Lower bounds from smaller clusters, for charges (−1, +2, −1, −1) of masses (5, 3, 1, 1) in a plane

Four point charges move in a continuous plane, with H = Σ pᵢ²/2mᵢ + Σᵢ<ⱼ qᵢqⱼ/rᵢⱼ and ħ = 1. Particles 1 to 4 have charges −1, +2, −1, −1 and masses 5, 3, 1, 1. E is the bottom of the spectrum, at zero total momentum, with identical particles symmetric in space. Labels such as 12 name groups of particles. Bound E by splitting H.

Bounds are rounded outwards (lower ones down, upper ones up). Gaps, and percentages of them, come from the printed numbers.

If H is split into pieces, E is at least the sum of their ground energies. An attraction −g/r with kinetic energy νk²/2, where the momentum k is conjugate to the separation, has the ground energy −2g²/ν. An isolated pair has ν = 1/mᵢ + 1/mⱼ:
attracting pairs | g | ν | energy alone
12 | 2 | 8/15 | −15
23, 24 | 2 | 4/3 | −6

Drop the repulsions (13, 14, 34) and divide each particle's kinetic energy equally among its attractions. Rounded down, the pairs get ν₁₂ = 0.3111; ν₂₃ = ν₂₄ = 10/9, so E ≥ −2[4/0.3111 + 2 × 4/(10/9)] ≥ −40.116. Better, particle 2 gives all to 12. Then ν₁₂ = 8/15; ν₂₃ = ν₂₄ = 1, and E ≥ −2[4/(8/15) + 2 × 4/1] = −31.000.

At zero total momentum p₁ can be eliminated, and any combination Σcₙpₙ with cⱼ − cᵢ = 1 (and c₁ = 0) is conjugate to the separation of i and j. A semidefinite program picks
k₁₂ = p₂ + 0.561p₃ + 0.561p₄, ν₁₂ = 0.517
k₂₃ = −0.079p₂ + 0.921p₃ + 0.017p₄, ν₂₃ = 1.22
k₂₄ = −0.079p₂ + 0.017p₃ + 0.921p₄, ν₂₄ = 1.22
To three decimals, Σνk² is 0.532p₂² + 1.198p₃² + 1.198p₄² + 0.399p₂·p₃ + 0.399p₂·p₄ + 0.402p₃·p₄, and twice the kinetic energy is 0.533p₂² + 1.2p₃² + 1.2p₄² + 0.4p₂·p₃ + 0.4p₂·p₄ + 0.4p₃·p₄. Unrounded, the latter minus the former is positive semidefinite. So E ≥ −2[4/0.517 + 2 × 4/1.22] ≥ −28.589.

A triple can also keep part of a repulsion. Each takes a positive part of the kinetic form, which fixes its three ν (rounded here, with their shares of the isolated values; the rest of each is spent in triples that lack that pair). Its energy is at least inf (hφ)/φ for its Hamiltonian h and any φ > 0 (Barta). Here log φ is a polynomial of 255 terms in compactified distances, and Bernstein expansions verify the infimum. With optimized shares:
123 (and likewise 124): potential −1/r₁₂ − 1.16/r₂₃ + 1/r₁₃, with ν₁₂ = 0.2664 (50%), ν₂₃ = 0.5982 (45%), ν₁₃ = 0.4114 (34%). Its pair 12 alone would have −7.508, and the triple is above −7.8408.
234: potential −0.84/r₂₃ − 0.84/r₂₄ + 1/r₃₄, with ν₂₃ = 0.7044 (53%), ν₂₄ = 0.7044 (53%), ν₃₄ = 1.0449 (52%). Its pair 23 alone would have −2.003, and the triple is above −2.0596.
So E ≥ −2 × 7.8408 − 2.0596 ≥ −17.742.

From above, 200 correlated Gaussians give E ≤ −17.304, in ball arithmetic. Relative to that energy:
pieces | E ≥ | gap | seconds
pairs, equal shares | −40.116 | 132% | –
pairs, tuned shares | −31.000 | 79% | –
pairs, mixed momenta | −28.589 | 65% | 0.03
triples | −17.742 | 2.5% | 47
Thus −17.742 ≤ E ≤ −17.304, from the row for triples. Triples close 96% of the gap that pairs leave.

The rest is uncertified. The triples' own trial energies add up to −17.627, so up to about 26% of their gap comes from bounding them, and the rest from the splitting. With the repulsions dropped, the best triples would give about −28.3. In the Gaussian state the repulsion is 5.00 (13, 14) and 1.20 (34), or 55% of the pairs' gap of 11.285. Each triple's mean in that state exceeds its bound. The last column is the loss, relative to |E|, of the best splitting without that triple and its copies.
triple | mean | excess, over all copies | loss without it
123 (×2) | −7.6889 | 0.3038 | 43%
234 | −1.9271 | 0.1325 | 9.0%

The relaxations' optimal ⟨1/r⟩, beside the Gaussian state's:
pairs | coupling | pairs' optimum | triples' optimum | Gaussians
12 | −2 | 15.5 | 14 | 14.7
13, 14 | +1 | dropped | 2.4 | 2.50
23, 24 | −2 | 6.56 | 3.0 | 2.87
34 | +1 | dropped | 1.0 | 1.20